Density-matrix bounds for trioxidane (HOOOH) as the O1–O2 bond stretches, (6e, 6o)

The model geometry is C2, with these bond lengths in Å: O1–O2, O2–O3 1.40; O1–H1, O3–H2 0.97. Angles: O3–O2–O1 108°, H1–O1–O2 103°. Dihedral: O3–O2–O1–H1 82°. From there O1–O2 is set to r = 1.2, 1.4, 1.7, 2, 2.4, 2.8 and 3.5 Å, the pieces moving rigidly. At each point H is the Coulomb Hamiltonian of 6 electrons in the 6 natural orbitals of a singlet CASSCF/def2-SVP solution, with 10 inner orbitals kept full. This finite model is defined by its integrals in double precision, and its lower bounds say nothing about the continuum.

Orbitals at 1.4 Å (main atomic weights):
1: σ(O3–H2); O3 2p 64%, H2 1s 29%
2: σ(O1–H1); O1 2p 64%, H1 1s 29%
3: σ(O1–O2); O2 2p 49%, O1 2p 48%
4: σ*(O1–O2); O1 2p 42%, O2 2p 40%
5: σ*(O1–H1); H1 1s 60%, O1 2p 22%, non-valence 10%
6: σ*(O3–H2); H2 1s 60%, O3 2p 21%

E(r) is H's lowest singlet eigenvalue, in millihartree (mEh) from −225.354 hartree. The correlation energy will mean its depth below the restricted Hartree–Fock solution of H that is reached from Φ, the closed-shell determinant of these orbitals with most weight in that state. How do the lower bounds hold up along this path, and do MP2 or coupled cluster fall below them?

Energy bounds are rounded outwards (lower ones down, upper ones up), and MP2, CCSD and CCSD(T) energies towards E. The bounds' gaps, and the percentages that follow, come from the printed numbers, and are rounded up where marked ≤.

⟨H⟩ is linear in the one- and two-electron density matrices (the moments), so its minimum under conditions that every state obeys is a lower bound, here certified in interval arithmetic. The minimizing moments are called the optimum. With annihilators a, occupations n = a†a and their total N, ⟨B†B⟩ ≥ 0 for any linear combination B of monomials aa (D), a†a† (Q) or a†a (G). For aaa (T1) or a†aa (T2), the three-electron terms cancel in ⟨B†B + BB†⟩ ≥ 0. The moments are spin-invariant, and obey the sum rules ⟨X(N − 6)⟩ = ⟨XS_z⟩ = 0 for X = 1 or a†a.

Full CI gives the trial state Ψ, which is numerically exact, so the gaps below are the lower bounds' own slack.
r | natural occupations | weight of Φ | correlation energy | E ≤
1.2 Å | 1.98 1.98 1.98 0.02 0.02 0.02 | 0.97 | 76.2 | −52.246
1.4 Å | 1.98 1.98 1.94 0.06 0.02 0.02 | 0.95 | 92.8 | −93.022
1.7 Å | 1.98 1.98 1.81 0.19 0.02 0.02 | 0.88 | 132 | −80.741
2 Å | 1.98 1.98 1.58 0.42 0.02 0.02 | 0.77 | 186 | −64.948
2.4 Å | 1.98 1.98 1.30 0.70 0.02 0.02 | 0.64 | 255 | −55.895
2.8 Å | 1.98 1.98 1.14 0.86 0.02 0.02 | 0.56 | 305 | −53.045
3.5 Å | 1.98 1.98 1.03 0.97 0.02 0.02 | 0.50 | 355 | −51.661

Lower bounds, with each gap as a share of the correlation energy:
r | DQ | DQG | DQG+T1 | DQG+T1+T2
1.2 Å | −150.6 (129%) | −53.935 (2.2%) | −52.493 (0.32%) | −52.283 (0.049%)
1.4 Å | −209.6 (126%) | −95.29 (2.4%) | −93.455 (0.47%) | −93.072 (0.054%)
1.7 Å | −216.9 (103%) | −83.70 (2.2%) | −81.229 (0.37%) | −80.788 (0.036%)
2 Å | −358 (158%) | −67.76 (1.5%) | −65.259 (0.17%) | −64.982 (0.018%)
2.4 Å | −493 (171%) | −58.19 (0.90%) | −56.012 (0.046%) | −55.906 (0.0043%)
2.8 Å | −592 (177%) | −54.618 (0.52%) | −53.084 (0.013%) | −53.047 (≤ 0.00066%)
3.5 Å | −729 (191%) | −52.655 (0.28%) | −51.668 (0.0020%) | −51.662 (≤ 0.00029%)
mean seconds | 0.04 | 0.1 | 0.2 | 1.2

Next is the DQG optimum, uncertified. An eigenvalue is the least value of a condition's mean square over B with coefficients of norm 1 (– if above −10⁻⁵).
r | DQG gap | largest difference from Ψ's occupations | T1 eigenvalue | T2 eigenvalue | gap closed by T1
1.2 Å | 1.689 | 0.0016 | −0.0054 | −0.016 | 85%
1.4 Å | 2.268 | 0.0019 | −0.0084 | −0.019 | 81%
1.7 Å | 2.959 | 0.0026 | −0.0081 | −0.017 | 84%
2 Å | 2.812 | 0.0027 | −0.0059 | −0.011 | 89%
2.4 Å | 2.295 | 0.0089 | −0.0052 | −0.0093 | 95%
2.8 Å | 1.573 | 0.016 | −0.0049 | −0.0086 | 98%
3.5 Å | 0.994 | 0.0071 | −0.0069 | −0.0095 | 99.3%

At 1.4 Å, Ψ has the leading weights |222000⟩ 0.951, |220200⟩ 0.025, |022002⟩ 0.0099 (digits are occupations of that point's natural orbitals, in order). The DQG optimum violates T2, for example on orbitals 3 [σ(O1–O2)], 4 [σ*(O1–O2)] and 6 [σ*(O3–H2)]. Take B₁ = a†₆↓a₃↓a₃↑ and B₂ = a†₆↓a₄↓a₄↑ (braces are anticommutators).
rounded mean of | Ψ | DQG
{B₁†, B₁} = n₃↑n₃↓(1−n₆↓) + (1−n₃↑)(1−n₃↓)n₆↓ = n₆↓ + n₃↑n₃↓ − n₃↑n₆↓ − n₃↓n₆↓ | 0.960 | 0.978
{B₂†, B₂} = n₄↑n₄↓(1−n₆↓) + (1−n₄↑)(1−n₄↓)n₆↓ | 0.036 | 0.019
{B₁†, B₂} = [(1−n₆↓) + n₆↓]a†₃↑a†₃↓a₄↓a₄↑ = a†₃↑a†₃↓a₄↓a₄↑ | −0.159 | −0.162
In the last column the cross term's size exceeds the Cauchy–Schwarz limit √(0.978×0.019) = 0.136. For B = B₁ + 5B₂, ⟨B†B + BB†⟩ = 0.978 + 25×0.019 − 10×0.162 = −0.167, against 0.270 in Ψ. Alone, this 2×2 block gains next to nothing.

That optimum also violates T1, for example on orbitals 3 [σ(O1–O2)], 4 [σ*(O1–O2)] and 6 [σ*(O3–H2)]. Take B₁ = a₆↑a₄↓a₄↑ and B₂ = a₆↑a₃↓a₃↑.
rounded mean of | Ψ | DQG
{B₁†, B₁} = n₄↑n₄↓n₆↑ + (1−n₄↑)(1−n₄↓)(1−n₆↑) = 1 − n₄↑ − n₄↓ − n₆↑ + n₄↑n₄↓ + n₄↑n₆↑ + n₄↓n₆↑ | 0.960 | 0.978
{B₂†, B₂} = n₃↑n₃↓n₆↑ + (1−n₃↑)(1−n₃↓)(1−n₆↑) | 0.036 | 0.019
{B₁†, B₂} = [n₆↑ + (1−n₆↑)]a†₄↑a†₄↓a₃↓a₃↑ = a†₄↑a†₄↓a₃↓a₃↑ | −0.159 | −0.162
In the last column the cross term's size exceeds the Cauchy–Schwarz limit √(0.978×0.019) = 0.136. For B = B₁ + 5B₂, ⟨B†B + BB†⟩ = 0.978 + 25×0.019 − 10×0.162 = −0.167, against 0.270 in Ψ. Alone, this 2×2 block gains next to nothing.

At 1.7 Å, where the DQG gap is largest in mEh, Ψ has the leading weights |222000⟩ 0.885, |220200⟩ 0.091, |022002⟩ 0.0093. The DQG optimum violates T1, for example on orbitals 3 [σ(O1–O2)], 4 [σ*(O1–O2)] and 6 [σ*(O3–H2)]. Take B₁ = a₆↑a₄↓a₄↑ and B₂ = a₆↑a₃↓a₃↑.
rounded mean of | Ψ | DQG
{B₁†, B₁} = n₄↑n₄↓n₆↑ + (1−n₄↑)(1−n₄↓)(1−n₆↑) = 1 − n₄↑ − n₄↓ − n₆↑ + n₄↑n₄↓ + n₄↑n₆↑ + n₄↓n₆↑ | 0.894 | 0.912
{B₂†, B₂} = n₃↑n₃↓n₆↑ + (1−n₃↑)(1−n₃↓)(1−n₆↑) | 0.102 | 0.086
{B₁†, B₂} = [n₆↑ + (1−n₆↑)]a†₄↑a†₄↓a₃↓a₃↑ = a†₄↑a†₄↓a₃↓a₃↑ | −0.290 | −0.292
In the last column the cross term's size exceeds the Cauchy–Schwarz limit √(0.912×0.086) = 0.280. For B = B₁ + 3B₂, ⟨B†B + BB†⟩ = 0.912 + 9×0.086 − 6×0.292 = −0.066, against 0.072 in Ψ. Alone, this 2×2 block gains next to nothing.

That optimum also violates T2, for example on orbitals 3 [σ(O1–O2)], 4 [σ*(O1–O2)] and 6 [σ*(O3–H2)]. Take B₁ = a†₆↓a₃↓a₃↑ and B₂ = a†₆↓a₄↓a₄↑.
rounded mean of | Ψ | DQG
{B₁†, B₁} = n₃↑n₃↓(1−n₆↓) + (1−n₃↑)(1−n₃↓)n₆↓ = n₆↓ + n₃↑n₃↓ − n₃↑n₆↓ − n₃↓n₆↓ | 0.895 | 0.912
{B₂†, B₂} = n₄↑n₄↓(1−n₆↓) + (1−n₄↑)(1−n₄↓)n₆↓ | 0.102 | 0.086
{B₁†, B₂} = [(1−n₆↓) + n₆↓]a†₃↑a†₃↓a₄↓a₄↑ = a†₃↑a†₃↓a₄↓a₄↑ | −0.290 | −0.292
In the last column the cross term's size exceeds the Cauchy–Schwarz limit √(0.912×0.086) = 0.280. For B = B₁ + 3B₂, ⟨B†B + BB†⟩ = 0.912 + 9×0.086 − 6×0.292 = −0.066, against 0.073 in Ψ. Alone, this 2×2 block gains next to nothing.

At 3.5 Å, Ψ has the leading weights |222000⟩ 0.504, |220200⟩ 0.474, |202020⟩ 0.0055. The DQG optimum violates T1, for example on orbitals 1 [σ(O3–H2)], 3 [σ(O1–O2)], 4 [σ*(O1–O2)] and 6 [σ*(O3–H2)]. Take B₁ = a₆↑a₃↓a₁↑ and B₂ = a₆↑a₄↑a₁↓.
rounded mean of | Ψ | DQG
{B₁†, B₁} = n₁↑n₃↓n₆↑ + (1−n₁↑)(1−n₃↓)(1−n₆↑) = 1 − n₁↑ − n₃↓ − n₆↑ + n₁↑n₃↓ + n₁↑n₆↑ + n₃↓n₆↑ | 0.0000 | 0.0005
{B₂†, B₂} = n₁↓n₄↑n₆↑ + (1−n₁↓)(1−n₄↑)(1−n₆↑) | 0.0000 | −0.0005
{B₁†, B₂} = [n₆↑ + (1−n₆↑)]a†₁↑a†₃↓a₄↑a₁↓ = a†₁↑a†₃↓a₄↑a₁↓ | 0.0000 | −0.0031
The last column's −0.0005 for B₂ is already impossible, and the cross term makes it worse. For B = B₁ + B₂, ⟨B†B + BB†⟩ = 0.0005 − 0.0005 − 2×0.0031 = −0.0062, against 0.0000 in Ψ. Alone, this 2×2 block gives E ≥ −52.586, closing 6.9% of the gap.

MP2, CCSD (iterated from the CISD amplitudes) and CCSD(T) are floating-point values for the same H, on the restricted Hartree–Fock solution that Φ relaxes to. A value below a lower bound is marked with the first rung that shows it. Unmarked values lie above E.
r | HOMO–LUMO gap (hartree) | MP2 | CCSD | CCSD(T)
1.2 Å | 1.54 | −31.2 | −52.153 | −52.195
1.4 Å | 1.13 | −65.8 | −92.80 | −92.896
1.7 Å | 0.67 | −35.8 | −80.28 | −80.47
2 Å | 0.46 | 2.9 | −64.40 | −64.63
2.4 Å | 0.31 | 27.6 | −55.56 | −55.722
2.8 Å | 0.24 | 16.8 | −52.959 | −53.041
3.5 Å | 0.16 | −58.5 < DQG | −51.819 < DQG+T1 | −51.830 < DQG+T1
MP2 is below this H's exact energy at 3.5 Å, by at least −51.662 − (−58.5) = 6.838 mEh (1.9% of the correlation energy). CCSD is below this H's exact energy at 3.5 Å, by at least −51.662 − (−51.819) = 0.157 mEh (0.044% of the correlation energy). CCSD(T) is below this H's exact energy at 3.5 Å, by at least −51.662 − (−51.830) = 0.168 mEh (0.047% of the correlation energy).

One point's lower bound and another's upper bound enclose E(3.5 Å) − E(1.4 Å), which the trial energies put at 41.361.
conditions | at least | at most | width over that
DQG | −52.655 − (−93.022) = 40.367 | −51.661 − (−95.29) = 43.629 | 7.9%
DQG+T1 | −51.668 − (−93.022) = 41.354 | −51.661 − (−93.455) = 41.794 | 1.1%
DQG+T1+T2 | −51.662 − (−93.022) = 41.36 | −51.661 − (−93.072) = 41.411 | 0.12%
DQG proves that 1.4 Å is the lowest of these points in this orbital space, whereas DQ cannot rule out 1.2 Å, 1.7 Å, 2 Å, 2.4 Å, 2.8 Å or 3.5 Å.